Gap of a frustration-free condensate with 4 modes

N bosons with annihilators a, b, c, d have the Hamiltonian H/N, where H = B₁†B₁ + B₂†B₂ + B₃†B₃ + B₄†B₄ + B₅†B₅ + B₆†B₆ and
B₁ = a² − ab
B₂ = ac − bc
B₃ = ad − 2bc
B₄ = 2bc − bd
B₅ = 4c² − d²
B₆ = 2cd − d²
Bound the least nonzero level Δ as N → ∞.

All bounds are rounded outwards (lower ones down, upper ones up). The percentage width comes from the printed bounds.

H is a sum of positive terms hᵢⱼ, one for each pair of particles. On monomials in the creation operators it acts by differentiation, and is an integer matrix. It conserves n(c) + n(d). Two particles: H = [[2,−1], [−2,1]] on a²,ab; H = [[1,0,−1,0], [0,1,−2,0], [−1,−2,9,−2], [0,0,−2,1]] on ac,ad,bc,bd; H = [[32,0,−8], [0,4,−4], [−8,−2,4]] on c²,cd,d²; and H = 0 on any other pair. So a pair term has norm at most 34.143.

Upper bounds. A condensate φ on which every B vanishes has zero energy. Move one boson to an eigenvector of the weighted sum of ∇B∇Bᵀ/|φ|². That state is an eigenstate of H/N up to an error of order 1/√N, so each nonzero eigenvalue x is at least Δ. A search for condensates with low x gave these examples. By amplitudes a:b:c:d,
0:1:0:0 has [[1,0,0,0], [0,0,0,0], [0,0,9,−2], [0,0,−2,1]], x(x − 1)(x² − 10x + 5) = 0, so Δ ≤ 5 − 2√5 ≤ 0.52787.
1:1:0:0 has [[1,−1,0,0], [−1,1,0,0], [0,0,8,−4], [0,0,−4,2]]/2, x²(x − 1)(x − 5) = 0, so Δ ≤ 1.
0:0:1:2 has [[1,−1,0,0], [−1,1,0,0], [0,0,16,−8], [0,0,−8,4]], x²(x − 2)(x − 20) = 0, so Δ ≤ 2.
6:6:1:2 has [[41,−41,−24,12], [−41,41,24,−12], [−24,24,368,−184], [12,−12,−184,92]]/77, x²(5929x² − 41734x + 36280) = 0, so Δ ≤ 1.016.
1:1:1:2 has [[6,−6,−4,2], [−6,6,4,−2], [−4,4,88,−44], [2,−2,−44,22]]/7, x²(49x² − 854x + 1280) = 0, so Δ ≤ (61 − √2441)/7 ≤ 1.657.
1:1:2:4 has [[21,−21,−8,4], [−21,21,8,−4], [−8,8,328,−164], [4,−4,−164,82]]/22, x²(121x² − 2486x + 4265) = 0, so Δ ≤ 1.890.

Lower bounds. H² sums products of pair terms that coincide (≥ 0), share one particle (T) or are disjoint (R ≥ 0). If T + tR ≥ κH for n particles and some fixed t, averaging over the n-subsets of N particles gives T + tR(n − 3)/(N − 3) ≥ κH(N − 2)/(n − 2). For large N the left side is at most H², so Δ ≥ κ/(n − 2). For n = 3, κ is the least generalized eigenvalue away from the zero mode. On the classes of connected states on which H acts:
a³,a²b,ab²: H = [[6,−2,0], [−6,4,−2], [0,−2,2]], T = [[30,−14,4], [−42,20,−6], [12,−6,2]], κ² − 6κ + 1 = 0, κ = 3 − 2√2
a²c,a²d,abc,abd,b²c,b²d: H = [[4,0,−2,0,0,0], [0,4,−2,−1,0,0], [−4,−4,11,−2,−2,0], [0,−2,−2,3,−4,0], [0,0,−1,−2,18,−4], [0,0,0,0,−4,2]], T = [[14,4,−17,2,4,0], [4,10,−8,−4,8,0], [−34,−16,48,−2,−30,4], [4,−8,−2,10,−40,8], [4,8,−15,−20,170,−40], [0,0,2,4,−40,10]], 34κ⁵ − 609κ⁴ + 3301κ³ − 5945κ² + 2445κ − 250 = 0, κ = 0.1573
ac²,acd,ad²,bc²,bcd,bd²: H = [[34,0,−8,−2,0,0], [0,6,−4,−4,−1,0], [−8,−2,6,0,−2,0], [−2,−2,0,50,−2,−8], [0,−1,−4,−4,14,−8], [0,0,0,−8,−4,6]], T = [[132,2,−32,−148,18,16], [4,22,−16,−180,2,36], [−32,−8,18,32,−18,8], [−148,−90,32,1316,−90,−144], [36,2,−36,−180,126,−56], [16,18,8,−144,−28,34]], κ = −3.542
c³,c²d,cd²,d³: H = [[96,0,−8,0], [0,40,−4,−24], [−24,−4,12,−12], [0,−8,−4,12]], T = [[6144,0,−576,96], [0,672,−112,−336], [−1728,−112,264,−96], [96,−112,−32,120]], 3κ³ − 270κ² + 5400κ − 28000 = 0, κ = 8.342
That proves nothing.
For n = 4, t = 1, κ is the least generalized eigenvalue away from the zero mode. On the classes of connected states on which H acts:
a⁴,a³b,a²b²,ab³: H = [[12,−3,0,0], [−12,9,−4,0], [0,−6,6,−3], [0,0,−2,3]], T + R = [[144,−54,12,0], [−216,114,−48,12], [72,−72,48,−18], [0,12,−12,6]], (κ − 6)(κ² − 15κ + 6) = 0, κ = (15 − √201)/2
the 8 states connected to a³c: κ = 0.3844
the 9 states connected to a²c²: κ = −2.708
the 8 states connected to ac³: κ = −1.910
c⁴,c³d,c²d²,cd³,d⁴: H = [[192,0,−8,0,0], [0,108,−4,−24,0], [−48,−6,52,−12,−48], [0,−24,−8,24,−24], [0,0,−8,−6,24]], T + R = [[30720,0,−1664,96,384], [0,8928,−480,−2256,768], [−9984,−720,2320,−432,−1632], [384,−2256,−288,1056,−576], [384,192,−272,−144,576]], κ = 21.02
That proves nothing.

Lower bounds on Δ as n grows. Knabe's version uses only the n-particle gap ε and the pair term's norm, and the other columns are κ/(n − 2):
n | largest matrix | gap ε of H ≥ | Knabe (ε − 34.143)/(n − 2) | t = 0 | t = 1 | t = 100 | seconds
3 | 6 | 1.319 | none | fails (≈ −3.5) | fails (≈ −3.5) | fails (≈ −3.5) | 0.03
4 | 9 | 1.656 | none | fails (≈ −1.6) | fails (≈ −1.4) | fails (≈ −0.44) | 0.04
5 | 12 | 2.027 | none | fails (≈ −0.85) | fails (≈ −0.57) | 0.304 | 0.05
7 | 20 | 2.873 | none | fails (≈ −0.37) | 0.0591 | 0.499 | 0.07
10 | 36 | 4.349 | none | fails (≈ −0.078) | 0.369 | 0.5236 | 0.1
15 | 72 | 7.031 | none | 0.100 | 0.448 | 0.5267 | 0.3
25 | 182 | 12.37 | none | 0.171 | 0.490 | 0.52730 | 2

So 0.52730 ≤ Δ ≤ 0.52787, a width of 0.11% of the upper bound. A worst state (uncertified) at n = 25, t = 100 has mean composition ≈0:96:<1:4%, against 0:100:0:0% for the best condensate above.